53 electrons in a two-dimensional parabolic dot

N = 53 electrons have H = Σ½(pᵢ² + rᵢ²) + ΣV(rᵢⱼ) on ℝ², in oscillator units, with V = 1/r for each of 1378 pair distances r. The ratio of the oscillator length to the effective Bohr radius is thus 1. E is the ground-state energy.

Bounds are rounded outwards (lower ones down, upper ones up), and the constants in the tangent bound in the safe direction. Gaps come from the printed numbers.

Filling shells gives 2 × 1 + 4 × 2 + 6 × 3 + 8 × 4 + 10 × 5 + 12 × 6 + 11 × 7 = 259 for V = 0, of which 258 is internal. Keeping fractions x of the internal kinetic energy and y of the trap leaves 258√(xy).

Tangent: convexity in r² gives 1/r ≥ 3/(2 × 4.25) − r²/(2 × 4.25³). Over 1378 pairs that uses 53 × 1/4.25³ ≤ 0.69042 of the trap, so E ≥ 1 + 258√0.30958 + 2067/4.25, at least 630.90.

Pairs: give them 0.1 of the kinetic energy and 0.73 of the trap, as 0.2p²/53 + 0.73r²/106 + 1/r each. Its levels are certified to be at least 0.3683 if even and 0.3685 if odd, and the Young diagram [2²⁶,1] allows the most even pairs, (1378 − 650)/2 = 364. So E ≥ 1 + 258√(0.9 × 0.27) + 364 × 0.3683 + 1014 × 0.3685 ≥ 635.90. Giving them everything, as Hall and Post do, yields 598.85.

Onsager: centre a countercharge 53 on the centre of mass, ρ = 0, with surface density ∝ √(5.45² − ρ²). In the plane its potential is at least 39.75π(1 − ρ²/59.405)/5.45, and its self-energy is 842.7π/5.45. Spreading each electron on a sphere of radius 5.45/√159 costs at most √159/5.45. As field energy is positive, ΣV + 0.771432 × ½Σρᵢ² ≥ 1 × (728.6477 − 122.6247) up to rounding, so E ≥ 1 + 258√0.228568 + 606.0230, at least 730.36.

From above, average the C(14, 11) determinants of least quanta at internal frequency Ω. By relative quanta q, with 1/r in units of √(πΩ/2):
q | pairs | ⟨1/r⟩ | product
0 | 63.364 | 1 | 63.364
1 | 264.244 | 1/2 | 132.122
2 | 98.671 | 1/2 | 49.336
3 | 290.486 | 3/8 | 108.932
4 | 89.176 | 3/8 | 33.441
5 | 230.187 | 5/16 | 71.933
6 | 62.857 | 5/16 | 19.643
7 | 144.476 | 35/128 | 39.505
8 | 34.623 | 35/128 | 9.467
9 | 67.514 | 63/256 | 16.615
10 | 12.960 | 63/256 | 3.189
11 | 17.670 | 231/1024 | 3.986
12 | 1.772 | 231/1024 | 0.400
The sum is 551.933, so the energy is 1 + 129(Ω + 1/Ω) + 691.745√Ω, and Ω = 0.45 gives E ≤ 809.76.

Relative to the shift 809.76 − 259, the gaps are 32% for the tangent, 32% for pairs and 14% for Onsager, so 730.36 ≤ E ≤ 809.76.

For other N:
N | free | tangent point | tangent bound | radius | Onsager | Ω | upper
26 | 90 | 3.45 | 196.20 | 4.5 | 213.29 | 0.5 | 246.39
52 | 252 | 4.2 | 611.62 | 5.45 | 707.00 | 0.45 | 784.57
54 | 266 | 4.25 | 650.37 | 5.5 | 754.09 | 0.45 | 835.24
106 | 730 | 5.25 | 1968.01 | 6.75 | 2390.23 | 0.4 | 2573.94